Supersymmetric fermions on a graph of seven sites and nine bonds

Spinless fermions may not occupy both ends of a bond, and the bonds are 1–2, 1–3, 2–4, 2–5, 2–6, 3–4, 3–6, 3–7, 5–7. Pᵢ projects on the states with all neighbours of i empty, and H = Σᵢ λᵢ²Pᵢ + Σ λᵢλⱼ(Pᵢc†ᵢcⱼPⱼ + h.c.), the second sum over bonds. Find the lowest eigenvalue E₀, and the particle numbers N at which it occurs, for
  (a) λ = (1, 2, 2, 1, 1, 2, 1)
  (b) λ = (3, 1, 1, 1, 1, 1, 3)
  (c) λ = (2, 3, 3, 2, 1, 2, 1)

(a) Q = Σ λᵢcᵢPᵢ has Q² = 0 and QQ† + Q†Q = H. So H ≥ 0, and Q pairs every state of positive energy with one of the other parity. Counting configurations by N gives Witten's index 1 − 7 + 12 − 7 + 2 = 1, so E₀ = 0. With kets listing the occupied sites, created in ascending order, Q|i⟩ = λᵢ|∅⟩ and
  Q|14⟩ = −|1⟩ + |4⟩; Q|15⟩ = −|1⟩ + |5⟩; Q|16⟩ = −2|1⟩ + |6⟩; Q|17⟩ = −|1⟩ + |7⟩; Q|23⟩ = −2|2⟩ + 2|3⟩; Q|27⟩ = −|2⟩ + 2|7⟩; Q|35⟩ = −|3⟩ + 2|5⟩; Q|45⟩ = −|4⟩ + |5⟩; Q|46⟩ = −2|4⟩ + |6⟩; Q|47⟩ = −|4⟩ + |7⟩; Q|56⟩ = −2|5⟩ + |6⟩; Q|67⟩ = −|6⟩ + 2|7⟩
  Q|145⟩ = |14⟩ − |15⟩ + |45⟩; Q|146⟩ = 2|14⟩ − |16⟩ + |46⟩; Q|147⟩ = |14⟩ − |17⟩ + |47⟩; Q|156⟩ = 2|15⟩ − |16⟩ + |56⟩; Q|167⟩ = |16⟩ − 2|17⟩ + |67⟩; Q|456⟩ = 2|45⟩ − |46⟩ + |56⟩; Q|467⟩ = |46⟩ − 2|47⟩ + |67⟩
  Q|1456⟩ = −2|145⟩ + |146⟩ − |156⟩ + |456⟩; Q|1467⟩ = −|146⟩ + 2|147⟩ − |167⟩ + |467⟩
On N = 1 to 4, Q has the ranks 1, 6, 5, 2, whatever the λ, as rescaling each ket by the product of its λᵢ shows. A sector has as many zero-energy states as configurations, minus the ranks of Q into it and out of it. At N = 2 the number of zero-energy states is 12 − 6 − 5 = 1, namely −2|15⟩ + 2|17⟩ + 3|23⟩ − 6|27⟩ + 6|35⟩ − 2|45⟩ + 2|47⟩ + 4|56⟩ + 4|67⟩. On that state Q gives the coefficients 2 − 2 on |1⟩, −6 + 6 on |2⟩, 6 − 6 on |3⟩, 2 − 2 on |4⟩, −2 + 12 − 2 − 8 on |5⟩, 4 − 4 on |6⟩, 2 − 12 + 2 + 8 on |7⟩, and Q† gives 2 − 2 on |145⟩, −2 + 2 on |147⟩, −4 + 4 on |156⟩, −4 + 4 on |167⟩, −4 + 4 on |456⟩, −4 + 4 on |467⟩. All these sums vanish. So E₀ = 0, and it occurs only at N = 2.

(b) Now
  Q|14⟩ = −|1⟩ + 3|4⟩; Q|15⟩ = −|1⟩ + 3|5⟩; Q|16⟩ = −|1⟩ + 3|6⟩; Q|17⟩ = −3|1⟩ + 3|7⟩; Q|23⟩ = −|2⟩ + |3⟩; Q|27⟩ = −3|2⟩ + |7⟩; Q|35⟩ = −|3⟩ + |5⟩; Q|45⟩ = −|4⟩ + |5⟩; Q|46⟩ = −|4⟩ + |6⟩; Q|47⟩ = −3|4⟩ + |7⟩; Q|56⟩ = −|5⟩ + |6⟩; Q|67⟩ = −3|6⟩ + |7⟩
  Q|145⟩ = |14⟩ − |15⟩ + 3|45⟩; Q|146⟩ = |14⟩ − |16⟩ + 3|46⟩; Q|147⟩ = 3|14⟩ − |17⟩ + 3|47⟩; Q|156⟩ = |15⟩ − |16⟩ + 3|56⟩; Q|167⟩ = 3|16⟩ − |17⟩ + 3|67⟩; Q|456⟩ = |45⟩ − |46⟩ + |56⟩; Q|467⟩ = 3|46⟩ − |47⟩ + |67⟩
  Q|1456⟩ = −|145⟩ + |146⟩ − |156⟩ + 3|456⟩; Q|1467⟩ = −3|146⟩ + |147⟩ − |167⟩ + 3|467⟩
On N = 1 to 4, Q has the ranks 1, 6, 5, 2. At N = 2 the number of zero-energy states is 12 − 6 − 5 = 1, namely −9|15⟩ + 3|17⟩ + 33|23⟩ − 11|27⟩ + 33|35⟩ − 3|45⟩ + |47⟩ + 3|56⟩ + |67⟩. On that state Q gives the coefficients 9 − 9 on |1⟩, −33 + 33 on |2⟩, 33 − 33 on |3⟩, 3 − 3 on |4⟩, −27 + 33 − 3 − 3 on |5⟩, 3 − 3 on |6⟩, 9 − 11 + 1 + 1 on |7⟩, and Q† gives 9 − 9 on |145⟩, −3 + 3 on |147⟩, −9 + 9 on |156⟩, −3 + 3 on |167⟩, −3 + 3 on |456⟩, −1 + 1 on |467⟩. All these sums vanish. So E₀ = 0, and it occurs only at N = 2.

(c) Now
  Q|14⟩ = −2|1⟩ + 2|4⟩; Q|15⟩ = −|1⟩ + 2|5⟩; Q|16⟩ = −2|1⟩ + 2|6⟩; Q|17⟩ = −|1⟩ + 2|7⟩; Q|23⟩ = −3|2⟩ + 3|3⟩; Q|27⟩ = −|2⟩ + 3|7⟩; Q|35⟩ = −|3⟩ + 3|5⟩; Q|45⟩ = −|4⟩ + 2|5⟩; Q|46⟩ = −2|4⟩ + 2|6⟩; Q|47⟩ = −|4⟩ + 2|7⟩; Q|56⟩ = −2|5⟩ + |6⟩; Q|67⟩ = −|6⟩ + 2|7⟩
  Q|145⟩ = |14⟩ − 2|15⟩ + 2|45⟩; Q|146⟩ = 2|14⟩ − 2|16⟩ + 2|46⟩; Q|147⟩ = |14⟩ − 2|17⟩ + 2|47⟩; Q|156⟩ = 2|15⟩ − |16⟩ + 2|56⟩; Q|167⟩ = |16⟩ − 2|17⟩ + 2|67⟩; Q|456⟩ = 2|45⟩ − |46⟩ + 2|56⟩; Q|467⟩ = |46⟩ − 2|47⟩ + 2|67⟩
  Q|1456⟩ = −2|145⟩ + |146⟩ − 2|156⟩ + 2|456⟩; Q|1467⟩ = −|146⟩ + 2|147⟩ − 2|167⟩ + 2|467⟩
On N = 1 to 4, Q has the ranks 1, 6, 5, 2. At N = 2 the number of zero-energy states is 12 − 6 − 5 = 1, namely −3|15⟩ + 3|17⟩ + 2|23⟩ − 6|27⟩ + 6|35⟩ − 3|45⟩ + 3|47⟩ + 3|56⟩ + 3|67⟩. On that state Q gives the coefficients 3 − 3 on |1⟩, −6 + 6 on |2⟩, 6 − 6 on |3⟩, 3 − 3 on |4⟩, −6 + 18 − 6 − 6 on |5⟩, 3 − 3 on |6⟩, 6 − 18 + 6 + 6 on |7⟩, and Q† gives 6 − 6 on |145⟩, −6 + 6 on |147⟩, −6 + 6 on |156⟩, −6 + 6 on |167⟩, −6 + 6 on |456⟩, −6 + 6 on |467⟩. All these sums vanish. So E₀ = 0, and it occurs only at N = 2.